Raising a lower bound with dressed operators: 7 electrons in 6 orbitals of ON···H···H with H1 1.76 Å from N and 0.82 Å from H4

The reacting complex ON···H···H, with H1 1.76 Å from N and 0.82 Å from H4, in a straight line. It lies in the xy plane. Bond lengths in Å: N–O 1.20. We keep 7 electrons in 6 localized ROHF/6-31G* orbitals of the doublet, and freeze the other 10. Filled in the mean field: 1 = sp(N), 2 = πz(N–O), 3 = σ(H1–H4). Half filled: 4 = π*(N–O). Empty: 5 = πz*(N–O), 6 = σ*(H1–H4).

Let a_p and b_p remove an up and a down electron from orbital p, and E_pq = a_p†a_q + b_p†b_q. Then H = Σ h_pq E_pq + ½ Σ (pq|rs) (E_pq E_rs − δ_qr E_ps) is defined by these rounded integrals, with h_pq = h_qp and (pq|rs) = (qp|rs) = (rs|pq). Any others are set to zero. That can drop small repulsion integrals, apart from their mean field, which we add to h. With that and the rounding, this H is only a model of the active space. Energies are in millihartree.
h11 = −3504, h22 = −2957, h33 = −2378, h44 = −2986, h55 = −2889, h66 = −1773, h13 = −93, h14 = −69, h16 = 123, h25 = −300, h34 = −157, h36 = −227, h46 = 147
(11|11) = 767, (11|22) = 431, (11|33) = 263, (11|44) = 591, (11|55) = 573, (11|66) = 294, (22|22) = 602, (22|33) = 205, (22|44) = 490, (22|55) = 563, (22|66) = 220, (33|33) = 622, (33|44) = 251, (33|55) = 224, (33|66) = 610, (44|44) = 596, (44|55) = 553, (44|66) = 277, (55|55) = 619, (55|66) = 247, (66|66) = 639
(12|12) = 32, (13|13) = 4, (14|14) = 95, (15|15) = 85, (16|16) = 13, (24|24) = 14, (25|25) = 176, (34|34) = 14, (36|36) = 163, (45|45) = 25, (46|46) = 21, (56|56) = 3
(11|13) = 13, (11|14) = −3, (11|16) = −62, (11|25) = 158, (11|34) = 49, (11|36) = 50, (11|46) = −64, (22|13) = 7, (22|16) = −26, (22|25) = −74, (22|34) = 33, (22|36) = 31, (22|46) = −45, (33|13) = −7, (33|14) = 40, (33|16) = 21, (33|25) = 27, (33|34) = −39, (33|36) = 16, (33|46) = 42, (44|13) = 11, (44|14) = −2, (44|16) = −40, (44|25) = 59, (44|34) = 45, (44|36) = 40, (44|46) = −63, (55|13) = 9, (55|16) = −43, (55|25) = 34, (55|34) = 41, (55|36) = 37, (55|46) = −58, (66|13) = −4, (66|14) = 45, (66|16) = 19, (66|25) = 35, (66|34) = −32, (66|36) = 23, (66|46) = 40
(12|15) = 51, (12|26) = −3, (12|56) = −6, (13|14) = 13, (13|16) = −3, (13|25) = 2, (13|34) = 6, (13|36) = 16, (13|46) = −4, (14|16) = −11, (14|34) = 2, (14|36) = 12, (15|26) = −6, (15|56) = −10, (16|25) = −17, (16|34) = −8, (16|36) = −6, (16|46) = 13, (24|26) = −2, (24|45) = 8, (24|56) = −2, (25|34) = 9, (25|36) = 8, (25|46) = −15, (26|45) = −2, (34|36) = 25, (34|46) = −13, (35|45) = 3, (36|46) = −18, (45|56) = −4

E₀ is the lowest energy of this finite-basis H for 7 electrons with total spin 1/2. ⟨H⟩ is linear in the moments γ_pq = ⟨E_pq⟩ and Γ(pq|rs) = ⟨E_pq E_rs⟩ − δ_qr γ_ps, the spin-free one- and two-electron reduced density matrices (RDMs). As H is real, we can take the state to be real, with γ_pq = γ_qp and Γ(pq|rs) = Γ(rs|pq) = Γ(qp|sr). Minimizing ⟨H⟩ over all values of the moments that meet a chosen set of necessary conditions is a semidefinite program, and gives a lower bound (the variational 2-RDM method, or bootstrap).

Our operators are the excitations E_pq, the triplet excitations M_pq = √6 b_p†a_q, the singlet pairs S_pq = b_q a_p + b_p a_q, the triplet pairs T_pq = √6 a_q a_p, the hole pairs S† and T†, and c_p = √2 a_p and c†. The square roots only clear fractions. Averaging a state over all directions of its spin leaves γ and Γ unchanged, so we always do so, for trial states too. Then γ and Γ determine the averages of our operators' products. Normal ordering gives
⟨E_pq†E_rs⟩ = δ_pr γ_qs + Γ(qp|rs)
⟨M_pq†M_rs⟩ = 3δ_pr γ_qs − Γ(qp|rs) − 2Γ(qs|rp)
⟨S_pq†S_rs⟩ = Γ(pr|qs) + Γ(ps|qr)
⟨T_pq†T_rs⟩ = Γ(pr|qs) − Γ(ps|qr)
For holes, add 2δ_pq w_rs + 2δ_rs w_pq − δ_ps w_rq − δ_rq w_ps to each Γ(pq|rs), where w = δ − γ.

The N-representability conditions that we impose are:
- Sum rules, two for the number of electrons and one for the total spin: Σ γ_pp = 7, Σ_r Γ(pq|rr) = 6γ_pq and Σ Γ(pq|qp) = −12.
- Box bounds: 0 ≤ γ_pp ≤ 2, 0 ≤ Γ(pp|qq) ≤ 4, and any other γ is within ±1 and Γ within ±2.
- ⟨A†A⟩ ≥ 0 for each single operator A above.
- The square O†O has ⟨O†O⟩ ≥ 0 for every real combination O of the operators in a chosen basis, so that their moment matrix ⟨A†B⟩ is positive semidefinite. It has a block for each type of operator, and the constant 1 counts as type E. Complete blocks give the P (S, T), Q (S†, T†) and G (E, M) conditions.

This H is small enough to diagonalize, so we do that first. To make a trial state, we take the main kets of the exact lowest state, and optimize and round their amplitudes. This trial state, which we don't normalize, gives an upper bound. In its kets, pq creates the singlet pair a_p†b_q† + a_q†b_p†, pp creates a_p†b_p†, and a lone p creates a_p†.
ψ = 200|11 22 33 4⟩ − 43|11 33 55 4⟩ − 23|11 22 66 4⟩ − 12|22 33 55 4⟩ − 7|11 24 33 5⟩ + 5|11 22 44 6⟩ + 5|11 55 66 4⟩ + 4|11 22 34 6⟩ − 3|11 22 66 3⟩ + 3|11 25 33 4⟩ + 2|11 22 36 4⟩ + 2|11 25 33 6⟩ − 2|16 22 44 3⟩ − |11 25 36 4⟩ − |12 33 56 4⟩ − |13 22 66 4⟩ + |16 25 33 4⟩ + |22 55 66 4⟩
Its energy is U ≈ −12672.289, and its correlation energy, counted from its first ket, is 64. The orbitals hold 1.99, 1.91, 1.97, 1.00, 0.10 and 0.03 electrons. By the gap we mean U minus the lower bound, and by a gain or loss a rise or fall of the lower bound. We also solve with complete blocks beforehand, and use that bound and E₀ to judge our progress and decide when to stop.

We start with the operators that act only within orbitals {1, 4} or {2, 3, 5, 6}:
Complete blocks: c, c†
Block E: all but E12, E13, E15, E16, E21, E24, E31, E34, E42, E43, E45, E46, E51, E54, E61 and E64
Block M: all but M12, M13, M15, M16, M21, M24, M31, M34, M42, M43, M45, M46, M51, M54, M61 and M64
Block S: all but S12, S13, S15, S16, S24, S34, S45 and S46
Block S†: all but S12†, S13†, S15†, S16†, S24†, S34†, S45† and S46†
Block T: T14, T23, T25, T26, T35, T36, T56
Block T†: T14†, T23†, T25†, T26†, T35†, T36†, T56†
The bound is then −16513.

The solver's cost grows with the size of the moment matrix, so here we add dressed operators: fixed combinations of up to 5 terms, each of which takes only one row. To find candidates, we take the matrix that each block would have if it were complete, as 1 − θ times its value at the minimizer plus θ times its value in ψ. We search it for small submatrices with a negative eigenvalue, and round the lowest eigenvectors of the most promising. There are three ways to use each: imposing only its own square, adding it to the basis as one operator, so that it can mix with the others in its block, and adding each of its terms separately. Each way includes the one before. At each step we try each candidate as one operator, and keep the one that gains most. Afterwards we compare the three ways for the winner and a random sample of the others. Choices are made before rounding, and ties or very near ties are broken arbitrarily. Gains, losses and computed bounds follow from the rounded gaps, so a very small gain or loss shows as zero. Moments, matrix entries, weights and other diagnostics are each rounded from unrounded values, so they can disagree in the last digits, or show as zero when small. Numbers are computed in floating point unless they are called proved. Proved bounds are rounded outwards, and the windows between them come from the printed numbers, as do percentages. By the minimizer we mean the optimal moments, taken near their analytic centre if they aren't unique.

The dual solution is a certificate: it writes ⟨H⟩ as the bound plus nonnegative terms, such as weighted squares. A term's slack is its value in ψ, so the slacks add up to the gap and show where the bound, or ψ, falls short. In a tight certificate, an operator's square can therefore have a large weight only if the operator nearly annihilates ψ. A certificate's split into squares isn't unique, so squares that we quote in different places can come from different splits.

Step 1. The gap is 3841. We try 21 candidates, and show 5.
Slack in each block or other part of the certificate, leaving out any that rounds to zero: box bounds 3737, E 8, M 12, S 1, S† 4, c 59, c† 20.
The off-diagonal moments that lower the minimizer's energy most, relative to ψ, are Γ(11|46) = 2 (0.01 in ψ; coefficient −128 in ⟨H⟩, counting every term with this moment), Γ(44|46) = 2 (0.00 in ψ; coefficient −126 in ⟨H⟩), Γ(11|16) = 2 (0.00 in ψ; coefficient −124 in ⟨H⟩) and Γ(46|55) = 2 (0.00 in ψ; coefficient −116 in ⟨H⟩).
The minimizer has Γ(14|61) = 2 (0.00 in ψ; coefficient −22 in ⟨H⟩) and Γ(13|41) = −2 (0.00 in ψ; coefficient 26 in ⟨H⟩). For A = E14, B = E13 and C = E16,
⟨A†A⟩ = γ44 + Γ(14|41) = 0.03
⟨A†B⟩ = γ34 + Γ(13|41) = −2.36, ⟨B†B⟩ = γ33 + Γ(13|31) = 0.03
⟨A†C⟩ = γ46 + Γ(14|61) = 2.37, ⟨B†C⟩ = γ36 + Γ(13|61) = −0.01, ⟨C†C⟩ = γ66 + Γ(16|61) = 0.01
So O = A + 0.7B − 0.7C has ⟨O†O⟩ = −6.6, against 0.01 in ψ.
θ | O | ⟨O†O⟩ | in ψ | gain from its square | as one operator | as separate terms
0 | E14 + 0.9 E25 + 0.8 E13 − 0.8 E16 + 0.7 E34 | −18 | 0.1 | 128 | 1209 | 2260
0 | E14 + 0.7 E13 − 0.7 E16 | −6.6 | 0.01 | 105 | 616 | 1312
0 | M33 + M34 | −14 | 0.1 | 330 | 1100 | 1100
0 | S16 + S46 − 0.8 S25 − 0.8 S36 − 0.8 S55 | −38 | 0.1 | 142 | 892 | 1320
0 | T35 − 0.8 T26 − 0.6 T24 + 0.5 T12 + 0.5 T15 | −7.0 | 3.0 | 1 | 9 | 13
We keep E14 + 0.9 E25 + 0.8 E13 − 0.8 E16 + 0.7 E34. Since E34 puts an electron into the nearly full σ(H1–H4), it nearly annihilates ψ, and its square averages to only 0.015 there.

Step 2. The gap is 2632. We try 24 candidates, and show 6.
Slack by part: box bounds 2505, single operators 1, E 31, M 13, S 6, S† 7, c 63, c† 6.
Terms with most slack, taking at most one from each block: 174(2 + Γ(33|46)) has 348; 170(2 + Γ(46|66)) has 341; 84(2 + Γ(13|66)) has 168.
The minimizer has Γ(33|34) = 2 (0.00 in ψ; coefficient −78 in ⟨H⟩) and Γ(33|46) = −2 (0.00 in ψ; coefficient 84 in ⟨H⟩). For A = S34†, B = S33† and C = S36†,
⟨A†A⟩ = 2 − γ33 − γ44 + Γ(33|44) + Γ(34|43) = 0.46
⟨A†B⟩ = −2γ34 + 2Γ(33|34) = 4.68, ⟨B†B⟩ = 4 − 4γ33 + 2Γ(33|33) = 0.24
⟨A†C⟩ = −γ46 + Γ(33|46) + Γ(34|63) = −4.44, ⟨B†C⟩ = −2γ36 + 2Γ(33|36) = −0.06, ⟨C†C⟩ = 2 − γ33 − γ66 + Γ(33|66) + Γ(36|63) = 0.06
So O = A − 0.7B + 0.7C has ⟨O†O⟩ = −12, against less than 0.1 in ψ.
θ | O | ⟨O†O⟩ | in ψ | gain from its square | as one operator | as separate terms
0 | E13 + E46 − 0.8 E11 + 0.8 E33 + 0.8 E66 | −19 | <0.1 | 700 | 1429 | 1761
0 | M34 − 0.9 M46 + 0.8 M33 − 0.8 M36 + 0.7 M66 | −55 | 0.1 | 502 | 755 | 1437
0 | S46 − 0.7 S25 − 0.7 S36 | −11 | <0.1 | 32 | 627 | 627
0 | S34† − 0.7 S33† + 0.7 S36† | −12 | <0.1 | 245 | 440 | 440
0 | S34† − S46† − 0.9 S33† + 0.8 S36† − 0.7 S66† | −41 | 2.2 | 478 | 670 | 961
0 | T26† − 0.9 T12† + 0.5 T24† + 0.3 T35† | −11 | 0.3 | 31 | 34 | 34
We keep E13 + E46 − 0.8 E11 + 0.8 E33 + 0.8 E66. The sum E33 + E66 counts the electrons in σ(H1–H4) and σ*(H1–H4) together, and that number fluctuates much less than its parts: its variance is 0.0013 in ψ, against 0.054 for E66 alone.

Step 3. The gap is 1203. We try 23 candidates, and show 6.
Slack by part: box bounds 1164, single operators 4, E 26, M 4, S 2, S† 3.
Terms with most slack: 55(2 − Γ(13|66)) has 110; 49(2 − Γ(13|33)) has 98.
Off the diagonal, the energy is lowered most by Γ(44|46) = 2 (0.00 in ψ; coefficient −126 in ⟨H⟩), Γ(46|55) = 1.58 (0.00 in ψ; coefficient −116 in ⟨H⟩) and Γ(46|66) = −1.99 (0.00 in ψ; coefficient 80 in ⟨H⟩).
The minimizer has Γ(14|64) = 2 (0.00 in ψ; coefficient 0 in ⟨H⟩) and Γ(15|62) = 2 (0.00 in ψ; coefficient −12 in ⟨H⟩). For A = S16†, B = S25† and C = S44†,
⟨A†A⟩ = 2 − γ11 − γ66 + Γ(11|66) + Γ(16|61) = 0.03
⟨A†B⟩ = Γ(12|65) + Γ(15|62) = 4, ⟨B†B⟩ = 2 − γ22 − γ55 + Γ(22|55) + Γ(25|52) = 0.00
⟨A†C⟩ = 2Γ(14|64) = 4, ⟨B†C⟩ = 2Γ(24|54) = 0.00, ⟨C†C⟩ = 4 − 4γ44 + 2Γ(44|44) = 0.03
So O = A − 0.7B − 0.7C has ⟨O†O⟩ = −11, against less than 0.1 in ψ.
θ | O | ⟨O†O⟩ | in ψ | gain from its square | as one operator | as separate terms
0 | M12 + 0.7 M26 + 0.7 M56 | −17 | 0.1 | 24 | 84 | 84
0 | S16† − 0.7 S25† − 0.7 S44† | −11 | <0.1 | 42 | 278 | 278
0 | T16 − T36 | −7.9 | 0.08 | 199 | 200 | 200
0.7 | T36 − 0.9 T16 + 0.4 T46 | −8.7 | 0.08 | 170 | 173 | 239
0.7 | T13† + T36† − 0.6 T14† − 0.5 T16† | −17 | <0.1 | 293 | 317 | 397
0 | T36† + 0.8 T13† − 0.7 T16† | −12 | <0.1 | 315 | 393 | 397
We keep T36† + 0.8 T13† − 0.7 T16†. Since T16† puts an electron into the nearly full sp(N), it nearly annihilates ψ, and its square averages to only 0.020 there.

Step 4. The gap is 810. We try 23 candidates, and show 5.
Slack by part: box bounds 750, single operators 3, E 28, M 6, S 4, S† 6, T† 1, c† 12.
Terms with most slack: 48(2 − Γ(16|66)) has 95; 45(2 − Γ(13|33)) has 90.
The minimizer has Γ(16|66) = 2 (0.00 in ψ; coefficient 38 in ⟨H⟩), Γ(11|66) = 0.07, Γ(16|61) = −0.02 and Γ(66|66) = 0.05. For O = S16 − S66,
⟨O†O⟩ = [Γ(11|66) + Γ(16|61)] + 2Γ(66|66) − 4Γ(16|66) = 0.05 + 0.10 − 8.00 = −7.85, against 0.08 in ψ.
θ | O | ⟨O†O⟩ | in ψ | gain from its square | as one operator | as separate terms
0 | E26 − 0.7 E21 − 0.7 E24 | −6.0 | 0.07 | 17 | 63 | 101
0 | M16 + M66 | −12 | <0.1 | 96 | 315 | 315
0 | S16 − S66 | −7.9 | 0.08 | 95 | 222 | 222
0 | T35 − T45 | −7.0 | 0.44 | 17 | 22 | 22
0.7 | T12† − T26† − 0.5 T24† − 0.3 T23† | −13 | 0.3 | 30 | 37 | 38
We keep M16 + M66.

Step 5. The gap is 495. We try 22 candidates, and show 5.
Terms with most slack: 40(2 − Γ(13|33)) has 81; 20(2 − Γ(15|65)) has 40.
Off the diagonal, the energy is lowered most by Γ(44|46) = 2 (0.00 in ψ; coefficient −126 in ⟨H⟩), Γ(33|46) = −1.74 (0.00 in ψ; coefficient 84 in ⟨H⟩), Γ(11|46) = 1.11 (0.01 in ψ; coefficient −128 in ⟨H⟩) and Γ(16|55) = 1.11 (0.00 in ψ; coefficient −86 in ⟨H⟩).
The minimizer has Γ(13|33) = 2 (0.00 in ψ; coefficient −14 in ⟨H⟩), γ11 = 1.91, γ13 = 0.11, γ33 = 1.86, Γ(11|33) = 3.60, Γ(13|31) = −1.78 and Γ(33|33) = 1.76. For O = M31 + M33,
⟨O†O⟩ = [3γ11 − 2Γ(11|33) − Γ(13|31)] + [3γ33 − 3Γ(33|33)] + 2[3γ13 − 3Γ(13|33)] = 0.31 + 0.30 − 11.34 = −10.73, against 0.1 in ψ.
θ | O | ⟨O†O⟩ | in ψ | gain from its square | as one operator | as separate terms
0 | M12 + 0.7 M26 + 0.7 M56 | −17 | 0.1 | 23 | 59 | 59
0 | M31 + M33 | −11 | 0.1 | 71 | 157 | 157
0.7 | S16† − 0.7 S25† + 0.7 S33† | −11 | <0.1 | 42 | 127 | 127
0.7 | S16† − 0.9 S22† − 0.8 S25† + 0.7 S46† − 0.5 S55† | −29 | 0.8 | 56 | 143 | 210
0 | T35 − T45 | −7.1 | 0.44 | 21 | 28 | 28
We keep M31 + M33.

Step 6. The gap is 338. We try 24 candidates, and show 6.
Terms with most slack: 20(2 − Γ(15|65)) has 40; 12(2 − Γ(15|62)) has 24; 12(2 − Γ(12|65)) has 24.
The minimizer has Γ(24|62) = 2 (0.00 in ψ; coefficient −4 in ⟨H⟩) and Γ(22|46) = −1.32 (0.01 in ψ; coefficient −90 in ⟨H⟩). For A = T24† and B = T26†,
⟨A†A⟩ = 6 − 3γ22 − 3γ44 + Γ(22|44) − Γ(24|42) = 0.13
⟨A†B⟩ = −3γ46 + Γ(22|46) − Γ(24|62) = −4.08, ⟨B†B⟩ = 6 − 3γ22 − 3γ66 + Γ(22|66) − Γ(26|62) = 0.27
So O = A + B has ⟨O†O⟩ = −7.8, against 0.40 in ψ.
θ | O | ⟨O†O⟩ | in ψ | gain from its square | as one operator | as separate terms
0 | E26 + E56 − 0.9 E24 − 0.8 E15 − 0.8 E54 | −21 | 0.6 | 47 | 81 | 172
0 | S16† − 0.9 S22† + 0.9 S46† − 0.8 S25† − 0.7 S55† | −35 | 1.7 | 61 | 107 | 165
0.7 | S16† − 0.9 S22† − 0.8 S25† + 0.7 S46† − 0.5 S55† | −29 | 0.8 | 57 | 124 | 165
0 | S16† − S25† | −7.9 | 0.01 | 48 | 109 | 109
0 | T24† + T26† | −7.8 | 0.40 | 14 | 14 | 14
0.7 | T24† + 0.8 T12† + 0.8 T23† + 0.7 T35† + 0.6 T26† | −17 | 0.3 | 12 | 18 | 49
We keep S16† − 0.9 S22† − 0.8 S25† + 0.7 S46† − 0.5 S55†.

Step 7. The gap is 214.1. We try 24 candidates, and show 5.
Slack by part: box bounds 165, single operators 3, E 18, M 11, S 2, S† 13, c† 2.
Terms with most slack: 8.0(2 − Γ(45|56)) has 16; 7.6(2 + Γ(22|34)) has 15; the square of E33 + 0.98 E66 + 0.52 E46 − 2.23 + … with weight 166 has 13.
The minimizer has Γ(24|62) = 2 (0.00 in ψ; coefficient −4 in ⟨H⟩) and Γ(22|46) = −1.68 (0.01 in ψ; coefficient −90 in ⟨H⟩). For A = T24† and B = T26†,
⟨A†A⟩ = 6 − 3γ22 − 3γ44 + Γ(22|44) − Γ(24|42) = 0.13
⟨A†B⟩ = −3γ46 + Γ(22|46) − Γ(24|62) = −4.10, ⟨B†B⟩ = 6 − 3γ22 − 3γ66 + Γ(22|66) − Γ(26|62) = 0.25
So O = A + B has ⟨O†O⟩ = −7.8, against 0.40 in ψ.
θ | O | ⟨O†O⟩ | in ψ | gain from its square | as one operator | as separate terms
0.7 | E24 − E45 − 0.8 E26 − 0.8 E56 + 0.8 E65 | −19 | 0.2 | 49.8 | 50.7 | 92.9
0 | E45 − E65 | −3.9 | 0.15 | 15.6 | 67.4 | 67.4
0 | S46† − 0.9 S16† + 0.8 S22† + 0.8 S25† + 0.7 S55† | −29 | 1.9 | 11.7 | 41.6 | 41.6
0.7 | T35 − 0.9 T45 + 0.5 T15 | −7.9 | 0.48 | 18.6 | 25.1 | 36.9
0 | T24† + T26† | −7.8 | 0.40 | 13.3 | 13.3 | 13.3
We keep E45 − E65.

Step 8. The gap is 146.7. We try 23 candidates, and show 6.
Terms with most slack: 7.6(2 + Γ(22|34)) has 15; the square of E33 + 0.99 E66 + 0.5 E46 − 2.26 + … with weight 172 has 13.
The minimizer has Γ(24|65) = 2 (0.00 in ψ; coefficient −4 in ⟨H⟩), Γ(25|64) = 2 (0.00 in ψ; coefficient −30 in ⟨H⟩), γ55 = 0.21, γ66 = 0.06, Γ(22|55) = 0.24, Γ(25|52) = −0.12, Γ(44|66) = 0.06 and Γ(46|64) = 0.06. For O = M25 + M46,
⟨O†O⟩ = [3γ55 − 2Γ(22|55) − Γ(25|52)] + [3γ66 − 2Γ(44|66) − Γ(46|64)] − 2[2Γ(24|65) + Γ(25|64)] = 0.27 + 0.00 − 12.00 = −11.73, against 0.3 in ψ.
θ | O | ⟨O†O⟩ | in ψ | gain from its square | as one operator | as separate terms
0 | M42 − 0.9 M26 + 0.8 M45 + 0.8 M65 + 0.6 M35 | −34 | 3.4 | 13.2 | 43.5 | 63.1
0.7 | M26 − M45 − 0.8 M65 − 0.7 M35 − 0.7 M42 | −34 | 1.9 | 15.6 | 46.5 | 63.1
0 | M25 + M46 | −12 | 0.3 | 11.7 | 43.0 | 43.0
0.7 | S22† − 0.8 S16† + 0.7 S46† + 0.6 S25† | −12 | 0.7 | 0.5 | 21.8 | 21.8
0.7 | T46 + 0.9 T25 | −3.3 | 0.06 | 8.0 | 12.8 | 12.8
0 | T24† + 0.8 T12† + 0.8 T26† + 0.8 T35† + 0.7 T23† | −19 | 0.3 | 15.5 | 31.7 | 58.4
We keep M26 − M45 − 0.8 M65 − 0.7 M35 − 0.7 M42.

If a square averages to −v at the minimizer, forcing it up to zero should raise the bound by about kv²/2, where k is its stiffness. A new operator often gains more than that, since it allows other squares too. One extra solve gives the stiffness of every square: 1/k = gᵀ(∇²Φ)⁻¹g, where g is the gradient of that average with respect to the independent moments, and Φ = −μ Σ log det is the interior-point solver's barrier, summed over the blocks and scalar inequalities, at the central path's point with μ = gap/200. These estimates can be a poor guide, so we leave them out at steps where box bounds account for much of the gap.

Step 9. The gap is 100.2. We try 25 candidates, and show 5.
Slack by part: box bounds 23, single operators 2, E 26, M 29, S 2, S† 15, T† 1, c† 2.
The minimizer has Γ(24|62) = 2 (0.00 in ψ; coefficient −4 in ⟨H⟩) and Γ(24|65) = 2 (0.00 in ψ; coefficient −4 in ⟨H⟩). For A = S24†, B = S26†, C = S23† and D = S45†,
⟨A†A⟩ = 2 − γ22 − γ44 + Γ(22|44) + Γ(24|42) = 0
⟨A†B⟩ = −γ46 + Γ(22|46) + Γ(24|62) = 2.94, ⟨B†B⟩ = 2 − γ22 − γ66 + Γ(22|66) + Γ(26|62) = 0.08
⟨A†C⟩ = −γ34 + Γ(22|34) + Γ(23|42) = −3.49, ⟨B†C⟩ = −γ36 + Γ(22|36) + Γ(23|62) = 0.01, ⟨C†C⟩ = 2 − γ22 − γ33 + Γ(22|33) + Γ(23|32) = 0.02
⟨A†D⟩ = −γ25 + Γ(24|45) + Γ(25|44) = −0.22, ⟨B†D⟩ = Γ(24|65) + Γ(25|64) = 3.78, ⟨C†D⟩ = Γ(24|35) + Γ(25|34) = −0.48, ⟨D†D⟩ = 2 − γ44 − γ55 + Γ(44|55) + Γ(45|54) = 0.76
So O = A − B + 0.7C + 0.7D has ⟨O†O⟩ = −16, against 0.5 in ψ.
θ | O | ⟨O†O⟩ | in ψ | k | kv²/2 | gain from its square | as one operator | as separate terms
0 | E25 − 0.9 E34 | −3.2 | 0.10 | 11 | 56 | 10.3 | 35.9 | 35.9
0.7 | S26 − 0.8 S45 − 0.4 S24 | −8.4 | 0.19 | 0.45 | 16 | 5.0 | 17.2 | 27.5
0 | S24† − S26† + 0.7 S23† + 0.7 S45† | −16 | 0.5 | 0.22 | 28 | 10.7 | 21.3 | 28.1
0 | T15 − 0.9 T45 + 0.9 T56 − 0.7 T23 − 0.5 T35 | −12 | 3.2 | 0.070 | 5.0 | 1.7 | 6.1 | 11.0
0.7 | T12† − 0.9 T26† | −5.2 | 0.22 | 0.54 | 7.3 | 3.1 | 17.3 | 17.3
We keep E25 − 0.9 E34.

Step 10. The gap is 64.3. We try 22 candidates, and show 6.
Terms with most slack: the square of E33 + 0.93 E66 + 0.59 E46 − 2.47 + … with weight 155 has 11; the square of S11† − 0.37 S16† + 0.36 S25† + 0.3 S55† + … with weight 53 has 10; the square of M56 − 0.81 M45 − 0.57 M65 − 0.57 M42 + … with weight 3.9 has 10.
The minimizer has Γ(24|65) = 2 (0.00 in ψ; coefficient −4 in ⟨H⟩), Γ(25|64) = 1.97 (0.00 in ψ; coefficient −30 in ⟨H⟩), Γ(22|66) = 0.09, Γ(26|62) = −0.05, Γ(44|55) = 0.15 and Γ(45|54) = −0.15. For O = S26 − S45,
⟨O†O⟩ = [Γ(22|66) + Γ(26|62)] + [Γ(44|55) + Γ(45|54)] − 2[Γ(24|65) + Γ(25|64)] = 0.04 + 0.00 − 7.94 = −7.90, against 0.08 in ψ.
θ | O | ⟨O†O⟩ | in ψ | k | kv²/2 | gain from its square | as one operator | as separate terms
0 | E24 − 0.7 E26 − 0.7 E56 | −5.6 | 0.06 | 1.9 | 30 | 5.9 | 8.2 | 8.2
0 | M25 + M46 | −12 | 0.3 | 0.22 | 16 | 4.3 | 18.3 | 18.3
0 | S26 − S45 | −7.9 | 0.08 | 0.36 | 11 | 3.8 | 5.5 | 5.5
0 | S26 − 0.8 S45 − 0.6 S24 | −11 | 0.4 | 0.26 | 16 | 4.5 | 13.4 | 15.6
0.7 | S26† − 0.8 S24† − 0.5 S45† | −10 | 0.3 | 0.34 | 17 | 5.0 | 13.2 | 16.6
0 | T15† − 0.7 T23† − 0.7 T26† | −8.2 | 0.12 | 0.093 | 3.1 | 1.9 | 3.1 | 3.1
We keep M25 + M46.

Step 11. The gap is 46.0. We try 22 candidates, and show 6.
Terms with most slack: the square of S11† − 0.39 S16† + 0.3 S55† + 0.29 S25† + … with weight 50 has 11; the square of E66 + 0.99 E33 + 0.5 E16 − 2.25 + … with weight 170 has 6; the square of M16 − 0.94 M36 + 0.73 M46 − 0.7 M33 + … with weight 19 has 6.
The minimizer has Γ(15|65) = 0.64 (0.00 in ψ; coefficient −20 in ⟨H⟩), Γ(11|66) = 0.06, Γ(16|61) = −0.03 and Γ(55|55) = 0.10. For O = S16 − 0.9 S55,
⟨O†O⟩ = [Γ(11|66) + Γ(16|61)] + 1.62Γ(55|55) − 3.6Γ(15|65) = 0.03 + 0.16 − 2.30 = −2.11, against 0.18 in ψ.
θ | O | ⟨O†O⟩ | in ψ | k | kv²/2 | gain from its square | as one operator | as separate terms
0.7 | E25 + 0.6 E13 + 0.6 E16 − 0.6 E46 + 0.3 E52 | −5.7 | 0.03 | 0.39 | 6.3 | 4.5 | 8.9 | 8.9
0 | E15 − E56 | −1.2 | 0.03 | 22 | 16 | 7.1 | 9.4 | 9.4
0 | M24 − 0.9 M32 + 0.7 M56 + 0.6 M15 | −12 | 0.3 | 0.019 | 1.4 | 0.6 | 7.4 | 14.0
0 | S16 − 0.9 S55 | −2.1 | 0.18 | 7.3 | 16 | 6.7 | 8.6 | 8.6
0 | S34† + 0.9 S22† − 0.5 S25† + 0.4 S16† | −5.8 | 0.14 | 0.027 | 0.5 | 0.2 | 1.5 | 12.1
0 | T26 + 0.7 T45 − 0.6 T15 | −4.7 | 0.25 | 0.31 | 3.4 | 2.7 | 2.7 | 2.8
We keep E15 − E56.

Step 12. The gap is 36.6. We try 24 candidates, and show 6.
Off the diagonal, the energy is lowered most by Γ(25|64) = 1.16 (0.00 in ψ; coefficient −30 in ⟨H⟩), Γ(25|52) = −0.15 (−0.01 in ψ; coefficient 176 in ⟨H⟩) and γ16 = −0.10 (0.00 in ψ; coefficient 246 in ⟨H⟩).
The minimizer has Γ(16|52) = −1.24 (−0.01 in ψ; coefficient −34 in ⟨H⟩) and Γ(25|64) = 1.16 (0.00 in ψ; coefficient −30 in ⟨H⟩). For A = T26, B = T15 and C = T45,
⟨A†A⟩ = Γ(22|66) − Γ(26|62) = 0.17
⟨A†B⟩ = Γ(12|56) − Γ(16|52) = 1.89, ⟨B†B⟩ = Γ(11|55) − Γ(15|51) = 0.67
⟨A†C⟩ = Γ(24|65) − Γ(25|64) = −1.69, ⟨B†C⟩ = Γ(14|55) − Γ(15|54) = −0.02, ⟨C†C⟩ = Γ(44|55) − Γ(45|54) = 0.29
So O = A − 0.7B + 0.7C has ⟨O†O⟩ = −4.4, against 0.28 in ψ.
θ | O | ⟨O†O⟩ | in ψ | k | kv²/2 | gain from its square | as one operator | as separate terms
0 | E25 + 0.6 E13 + 0.6 E16 − 0.6 E46 | −4.2 | 0.10 | 0.48 | 4.2 | 2.7 | 6.7 | 6.7
0 | S34 − 0.9 S25 + 0.5 S22 | −2.2 | 1.8 | 0.031 | 0.1 | 0.1 | 2.1 | 2.1
0 | S22† + S34† | −3.9 | 0.19 | 0.029 | 0.2 | 0.1 | 3.1 | 3.1
0 | S34† + 0.9 S22† − 0.5 S25† − 0.4 S46† | −5.5 | 0.27 | 0.022 | 0.3 | 0.2 | 3.0 | 5.7
0 | T26 − 0.9 T15 | −2.7 | 0.28 | 1.0 | 3.6 | 2.3 | 2.4 | 2.4
0 | T26 − 0.7 T15 + 0.7 T45 | −4.4 | 0.28 | 0.37 | 3.6 | 2.3 | 2.4 | 2.4
We keep E25 + 0.6 E13 + 0.6 E16 − 0.6 E46.

Step 13. The gap is 29.86. We try 24 candidates, and show 6.
Terms with most slack: the square of E66 + 0.98 E33 + 0.64 E46 − 2.09 + … with weight 122 has 7; the square of M36 + 0.64 M66 − 0.45 M25 + 0.43 M33 + … with weight 37 has 4.0.
The minimizer has Γ(23|24) = −0.81 (0.00 in ψ; coefficient 0 in ⟨H⟩) and Γ(24|26) = 0.68 (0.00 in ψ; coefficient −4 in ⟨H⟩). For A = S22†, B = S34†, C = S25† and D = S46†,
⟨A†A⟩ = 4 − 4γ22 + 2Γ(22|22) = 0.18
⟨A†B⟩ = 2Γ(23|24) = −1.61, ⟨B†B⟩ = 2 − γ33 − γ44 + Γ(33|44) + Γ(34|43) = 0.10
⟨A†C⟩ = −2γ25 + 2Γ(22|25) = 0.03, ⟨B†C⟩ = Γ(23|54) + Γ(24|53) = 0.88, ⟨C†C⟩ = 2 − γ22 − γ55 + Γ(22|55) + Γ(25|52) = 0.00
⟨A†D⟩ = 2Γ(24|26) = 1.35, ⟨B†D⟩ = −γ36 + Γ(34|46) + Γ(36|44) = 0.13, ⟨C†D⟩ = Γ(24|56) + Γ(26|54) = −0.66, ⟨D†D⟩ = 2 − γ44 − γ66 + Γ(44|66) + Γ(46|64) = 1.03
So O = A + B − 0.6C − 0.6D has ⟨O†O⟩ = −5.9, against 0.48 in ψ.
θ | O | ⟨O†O⟩ | in ψ | k | kv²/2 | gain from its square | as one operator | as separate terms
0 | E24 + 0.6 E32 − 0.6 E35 + 0.5 E65 | −2.6 | 0.08 | 0.049 | 0.17 | 0.06 | 2.96 | 2.96
0 | E24 − E35 | −1.7 | 0.05 | 0.069 | 0.10 | 0.03 | 2.96 | 2.96
0.7 | E24 − 0.7 E35 + 0.6 E32 + 0.4 E65 | −2.7 | 0.08 | 0.042 | 0.15 | 0.05 | 2.96 | 2.96
0.7 | S25 + S46 | −1.2 | 0.03 | 2.7 | 1.9 | 1.83 | 2.36 | 2.36
0.7 | S34† + 0.9 S22† | −2.7 | 0.16 | 0.023 | 0.08 | 0.03 | 1.45 | 1.45
0 | S22† + S34† − 0.6 S25† − 0.6 S46† | −5.9 | 0.48 | 0.010 | 0.17 | 0.06 | 1.61 | 4.90
We keep E24 + 0.6 E32 − 0.6 E35 + 0.5 E65.

With 13 dressed operators, the bound is −12699.19 and the gap is 26.90. We stop here to keep the program small. The operators' squares alone would leave a gap of 3479, and their separate terms (16 new operators) would leave 25.83.
For comparison, a greedy search with up to 13 plain operators picks these, with the gap after each: E46 → 2641; E34 → 1656; E16 → 739; E13 → 347; M15 → 222.6; E45 → 153.1; M21 → 94.5; E24 → 63.5; E31 → 46.4; E43 → 34.8; E64 → 25.43; M16 → 20.80; E12 → 18.72.

Completing every block, which gives all of P, Q and G, would leave a gap of 6.52. Adding the T1 and T2 conditions as well, ⟨O†O + OO†⟩ ≥ 0 for every cubic O, would leave 1.550.

The sum-of-squares certificate for the conditions that we chose, rounded to rational numbers and verified in exact arithmetic, proves E₀ ≥ −12699.20. These are some of its main squares:
weight | operator | slack
372 | E66 + 0.8 E33 + 0.24 E46 − 2.02 + … | 2.1
167 | E36 − 0.17 E46 + 0.16 E63 + 0.32 + … | 1.6
76 | M36 + 0.27 M16 + 0.27 M66 + 0.15 M33 + … | 2.2
42 | S22† + 0.23 S55† − 0.06 S16† + 0.05 S25† + … | 0.1
40 | M25 − 0.61 M11 + 0.28 M22 − 0.28 M46 + … | 1.2
32 | E16 + 0.83 E25 − 0.81 E13 − 0.71 + … | 1.3
The sum E33 + E66 counts the electrons in σ(H1–H4) and σ*(H1–H4) together, and that number fluctuates much less than its parts: its variance is 0.0013 in ψ, against 0.055 for E33 alone.

With the trial state, we have proved −12699.20 ≤ E₀ ≤ −12672.28, a window of 26.92, or 42% of ψ's correlation energy. Our earlier diagonalization gave E₀ ≈ −12673.14, so the lower bound is off by 26.06 and the upper by 0.86.